Gap of an XYZ ferromagnet at its factorizing field on the honeycomb bilayer

Spins ½ sit on the honeycomb bilayer (each site has 3 in-plane bonds and 1 interlayer bond). H sums a term h over the bonds: P + Q, where P projects on 2|↑↑⟩ − 3|↓↓⟩ and Q on the singlet. Bound the least nonzero level Δ in the limit of large tori.

All bounds are rounded outwards (lower ones down, upper ones up). The percentage width comes from the printed bounds.

In Pauli matrices, h = 1/2 − (25/52)XX′ − (1/52)YY′ − (5/52)(Z + Z′). The two uniform products of |↑⟩ ± (√6/3)|↓⟩ have zero energy, and overlap by 1/5 per site. This H also governs the second moments of a random circuit of Haar gates on sites of dimension 5.

Upper bounds. Call one ground state's spin 0 and the orthogonal spin 1. Then h gives 01 the energy 25/26 and 11 the energy 1/13, with amplitude −1/26 for 01 ↔ 10 and −√6/13 for 01 ↔ 11. Waves of a few flips become orthogonal to both ground states on large tori. One flip spread evenly over all sites costs 4 × 12/13 = 48/13. The normalized uniform waves of one flip, two on in-plane bonds and two on interlayer bonds have the matrix [[48/13,−6/13,−2√3/13], [−6/13,76/13,0], [−2√3/13,0,76/13]], whose lowest level gives Δ ≤ 3.57. Bloch waves of all configurations within 1 move of one flip (12 per cell, 0.04 s) give 3.57, and 94.8% of the best one's weight is on single flips. Allowing up to 4 moves gains nothing in the first 3 digits.

Lower bounds come from H² ≥ γH. In H², products of disjoint bonds are ≥ 0, and adjacent ones obey {h,h′} ≥ −c(h + h′), with c set by the worse parity sector of three spins:
on ↑↑↑, ↓↓↑, ↓↑↓, ↑↓↓: h + h′ = [[16,−12,0,−12], [−12,31,−13,0], [0,−13,26,−13], [−12,0,−13,31]]/26, {h,h′} = [[128,−252,312,−252], [−252,468,−403,313], [312,−403,338,−403], [−252,313,−403,468]]/676, c = 5/26
Also h² = h. So each bond is left with γ = 1 − 6 × 5/26 ≈ −0.15, which proves nothing.

Knabe's argument squares the star of bonds at each site, which counts each adjacent pair once and each h² twice. The star of 4 has gap ≥ 0.917 (a root of 676x³ − 3796x² + 6321x − 3126). Then each bond is left with γ = 0.917 + 0.917 − 1, and Δ ≥ 0.834.
The squares of bonds have gap (26 − 5√2)/13 ≥ 1.456. Square each instead, correct the count of h², and pay c for the adjacent pairs left over. Then the weakest bonds, the in-plane ones, are left with γ = 1 × 1.456 − 4 × 5/26, and Δ ≥ 0.686.

A semidefinite program instead splits H² − γH, sharing out its nearby products and each P and Q among clusters so that every cluster's operator is ≥ 0:
clusters added | shapes so far | unknown weights | Δ ≥ | seconds
three connected sites | 2 | 6 | fails (≈ −0.15) | 0.01
a site with its neighbours and all their mutual bonds | 3 | 12 | 0.834 | 0.03
loops of 4 and 6 sites | 5 | 24 | 2.23 | 0.06
all connected sets of 4 | 11 | 60 | 2.23 | 0.1
all connected sets of 5 | 25 | 236 | 2.47 | 0.6
two loops with a common bond, up to 7 sites | 26 | 250 | 2.56 | 0.6
Without the products of disjoint bonds, the last row would give 0.834.

So 2.56 ≤ Δ ≤ 3.57, a width of 28% of the upper bound.